Bounds on the lowest ²B₂ and ⁴B₂ levels of Be₂H⁶⁺ (isosceles triangle with apex angle 120°, R = 1.5 bohr)

Three electrons move in the continuum around fixed nuclei: Be(1) and Be(2) are each a distance R from H, at an angle of 120°, where R = 1.5. In atomic units Ĥ = h₁ + h₂ + h₃ + 1/r₁₂ + 1/r₁₃ + 1/r₂₃, with h = −∇²/2 − 4/r_Be(1) − 1/r_H − 4/r_Be(2). Energies omit the nuclear repulsion, 2·4/1.5 + 16/2.598 ≈ 11.492. The point group is C2v, with Be(1) at (0, 1.30, −0.08), H at (0, 0, 0.67) and Be(2) at (0, −1.30, −0.08). In each of the sectors ²B₂ (transforming like y) and ⁴B₂, the levels are E₀ ≤ E₁ ≤ …, with each multiplet counted once. Enclose E₀.

Bounds are rounded outwards (lower ones and ρ down, upper ones up). Percentage gaps come from the printed numbers.

The simplest bound unites the centres. With the hydrogen-like g_A = −∇²/2 − 9/r_A, h = (4/9)g_Be(1) + (1/9)g_H + (4/9)g_Be(2), so dropping the repulsion and filling each g's shells gives at least −91.125 for doublets (1s² 2s) and −60.75 for quartets (1s 2s 2p). The states of h below −1.94 are counted by the eigenvalues above 1 of its Birman–Schwinger kernel. Expanding that in 1950 Sturmians, with a bound on the rest, shows that eigenvalue number 28 is at most 0.979, so there are only 27: 11×a₁ + 8×b₂ + 5×b₁ + 3×a₂. Gaussian orbitals |i⟩ approximate those, and 4×a₁ + 3×b₂ + b₁ + a₂ more allow for correlation. Bounds on their residuals prove h ≥ Σ eᵢ|i⟩⟨i| − 1.94(1 − P), where P projects on all 36. These are the main ones used below, with their radius about the centre of charge, their mean inverse distance from each kind of centre (which shows where they sit) and their e:

orbital | √⟨r²⟩ | ⟨1/r_Be(1)⟩ | ⟨1/r_H⟩ | e
1a₁ | 1.35 | 2.18 | 0.68 | −10.225
1b₂ | 1.36 | 2.19 | 0.67 | −10.215
2a₁ | 1.01 | 0.80 | 1.44 | −5.504
3a₁ | 1.46 | 0.71 | 0.78 | −4.421
1b₁ | 1.5 | 0.70 | 0.71 | −4.337
2b₂ | 1.6 | 0.78 | 0.80 | −4.028
1a₂ | 1.7 | 0.76 | 0.60 | −3.923
4a₁ | 2.1 | 0.68 | 0.51 | −3.730
5a₁ | 1.9 | 0.62 | 0.88 | −3.061

Without repulsion a configuration has its bare energy, the sum of its e. Bazley's projection restores part of the repulsion: by Cauchy–Schwarz, 1/r₁₂ is at least the operator that is (Q r₁₂ Q)⁻¹ on a set Q of orbital pairs and 0 elsewhere. One use of it is to split Ĥ into pairs, as half the sum of hᵢ + hⱼ + 2/rᵢⱼ. Each term is then above −19.661 (³B₂) as a triplet and −19.661 (¹A₁) as a singlet. That gives (3/4)(−19.661 − 19.661) ≥ −29.492 for doublets, which have on average 3/2 pairs of each kind, and (3/2)(−19.661) ≥ −29.492 for quartets, whose three pairs are all triplets. With the three projected repulsions kept together, a state with an electron outside P is only known to lie above the other two electrons' bound plus that electron's −1.94. That is a ceiling on the bounds, at −20.050 − 1.94 = −21.990 for doublets and −20.050 − 1.94 = −21.990 for quartets. With all pairs in Q, the sectors with the lowest bounds are:

sector | lowest configuration | bare | configurations | E₀ ≥
²B₂ | (1a₁)² 1b₂ | −10.225 − 10.225 − 10.215 = −30.665 | 4207 | −27.777
²A₁ | 1a₁ (1b₂)² | −10.225 − 10.215 − 10.215 = −30.655 | 4243 | −27.756
²B₁ | (1a₁)² 1b₁ | −10.225 − 10.225 − 4.337 = −24.787 | 3562 | −23.122
²A₂ | 1a₁ 1b₂ 1b₁ | −10.225 − 10.215 − 4.337 = −24.777 | 3528 | −23.096
⁴B₂ | 1a₁ 1b₂ 2a₁ | −10.225 − 10.215 − 5.504 = −25.944 | 1911 | −24.170
⁴A₂ | 1a₁ 1b₂ 1b₁ | −10.225 − 10.215 − 4.337 = −24.777 | 1694 | −23.134
⁴A₁ | 1a₁ 1b₂ 2b₂ | −10.225 − 10.215 − 4.028 = −24.468 | 1859 | −22.783
⁴B₁ | 1a₁ 1b₂ 1a₂ | −10.225 − 10.215 − 3.923 = −24.363 | 1676 | −22.690

The next bare energies in ²B₂ are 1a₁ 1b₂ 2a₁ at −25.944, 1a₁ 1b₂ 3a₁ at −24.861 and (1a₁)² 2b₂ at −24.478. The next bare energies in ⁴B₂ are 1a₁ 1b₂ 3a₁ at −24.861, 1a₁ 1b₂ 4a₁ at −24.170 and 1a₁ 1b₂ 5a₁ at −23.501. With Q limited to pairs of the lowest orbitals (21 s in all), the ceiling and the first two levels' bounds are:

orbitals | ²B₂ ceiling | E₀ ≥ | E₁ ≥ | ⁴B₂ ceiling | E₀ ≥ | E₁ ≥
2 | −21.997 | −28.079 | −25.562 | −21.997 | −25.562 | −24.479
3 | −21.996 | −28.064 | −24.478 | −21.996 | −24.478 | −24.321
4 | −21.996 | −28.062 | −24.287 | −21.995 | −24.321 | −23.786
6 | −21.995 | −28.054 | −24.241 | −21.995 | −24.285 | −23.786
9 | −21.993 | −28.028 | −24.167 | −21.993 | −24.225 | −23.263
13 | −21.993 | −27.993 | −24.155 | −21.993 | −24.215 | −23.250
27 | −21.992 | −27.972 | −24.136 | −21.992 | −24.202 | −23.228
31 | −21.992 | −27.942 | −24.130 | −21.992 | −24.196 | −23.212
36 | −21.990 | −27.777 | −24.084 | −21.990 | −24.170 | −23.197

For a normalized ψ of K symmetrized correlated Gaussians, λ = ⟨Ĥ⟩ is an upper bound and r = (Ĥ − λ)ψ is the residual. If λ < ρ ≤ E₁, then (Ĥ − E₀)(Ĥ − ρ) ≥ 0, which gives Temple's E₀ ≥ λ − ‖r‖²/(ρ − λ). Even with half its kinetic energy, h is certified to stay above −23. So with T the electrons' kinetic energy and any s > 0, Ĥ + c ≥ (T + s)/2 for c = 69 + s/2. Dividing the product by Ĥ + c discounts the residual's short wavelengths, and gives the weighted bound E₀ ≥ λ − μ(ρ + c)/(ρ − λ) for a certified μ ≥ 2⟨r|(T + s)⁻¹|r⟩. Both norms are rounded up far enough to cover the rounding of λ.

²B₂ has ρ = −24.084, s = 20 and c = 79:

K | λ | ‖r‖² | μ | Temple's bound | weighted bound | seconds
4 | −27.107 | 158 | 0.720 | −79.4 | −40.187 | 0.1
8 | −27.428 | 114 | 0.217 | −61.6 | −30.992 | 0.3
16 | −27.520 | 65.2 | 0.0482 | −46.5 | −28.291 | 0.7
32 | −27.538 | 31.5 | 0.00959 | −36.66 | −27.691 | 2.1
64 | −27.5430 | 14.7 | 0.00175 | −31.80 | −27.5708 | 8.7
128 | −27.54373 | 7.36 | 0.000303 | −29.68 | −27.54854 | 35
256 | −27.543846 | 3.84 | 5.20×10⁻⁵ | −28.66 | −27.544672 | 150

In the last row ρ − λ = 3.459846, so the weighted bound subtracts 5.20×10⁻⁵·54.916/3.459846 ≤ 0.000826.

⁴B₂ has ρ = −23.197, s = 20 and c = 79:

K | λ | ‖r‖² | μ | Temple's bound | weighted bound | seconds
4 | −23.960 | 94.5 | 0.211 | −147.9 | −39.392 | 0.1
8 | −24.076 | 67.7 | 0.0955 | −101.1 | −30.139 | 0.2
16 | −24.120 | 44.1 | 0.0370 | −71.9 | −26.357 | 0.7
32 | −24.137 | 21.2 | 0.00988 | −46.7 | −24.724 | 3.0
64 | −24.141 | 13.1 | 0.00238 | −38.1 | −24.282 | 10
128 | −24.1428 | 5.08 | 0.000435 | −29.52 | −24.1685 | 37
256 | −24.14300 | 2.95 | 7.86×10⁻⁵ | −27.27 | −24.14764 | 160

In the last row ρ − λ = 0.94600, so the weighted bound subtracts 7.86×10⁻⁵·55.803/0.94600 ≤ 0.00464.

Here are the lower bounds together. In brackets is each one's gap to the best upper bound, relative to the ionization energy (the ion's ground energy, from a separate trial function, less this level's upper bound: −20.042 + 27.543 = 7.501 for ²B₂) and the mean electron repulsion (1.761 for ⁴B₂).

method | ²B₂ | ⁴B₂
united centres | −91.125 (848%) | −60.75 (2079%)
bare | −30.665 (42%) | −25.944 (102%)
pairs | −29.492 (26%) | −29.492 (304%)
Bazley, 36 orbitals | −27.777 (3.1%) | −24.170 (1.5%)
Temple | −28.66 (15%) | −27.27 (178%)
weighted | −27.544672 (0.011%) | −24.14764 (0.26%)
E₀ ∈ | [−27.544672, −27.543846] | [−24.14764, −24.14300]

⁴B₂ − ²B₂ is in [3.396206, 3.401672], and the first row whose bound on ⁴B₂ proves that order is "bare". Adding at least 11.491 for the centres puts ²B₂ above −16.054, at least 5.543 above separated ground-state Be²⁺ + Be³⁺ + H⁺ (at most −(4 − 5/16)² − 8 ≤ −21.597, by a screened 1s² trial function). Adding at least 11.491 for the centres puts ⁴B₂ above −12.657, at least 3.843 above separated ground-state Be³⁺ + Be³⁺ + H (−8 − 8 − 1/2 = −16.5). With only ²A₁ ≥ −27.756 from Bazley's projection, this does not prove ²B₂ to be the lowest doublet. The lowest quartet is ⁴B₂, as the same methods give ⁴A₂ ≥ −23.134, ⁴A₁ ≥ −22.783 and ⁴B₁ ≥ −22.690. The last trial functions have these means, which are not bounds (Σ runs over the electrons or their pairs, and equivalent centres are averaged):

state | kinetic energy | r₁₂ | Σ1/rᵢⱼ | Σ1/r_Be(1) | Σ1/r_H
²B₂ | 21.487 | 1.95 | 2.952 | 6.243 | 2.037
⁴B₂ | 17.980 | 1.99 | 1.761 | 5.136 | 2.800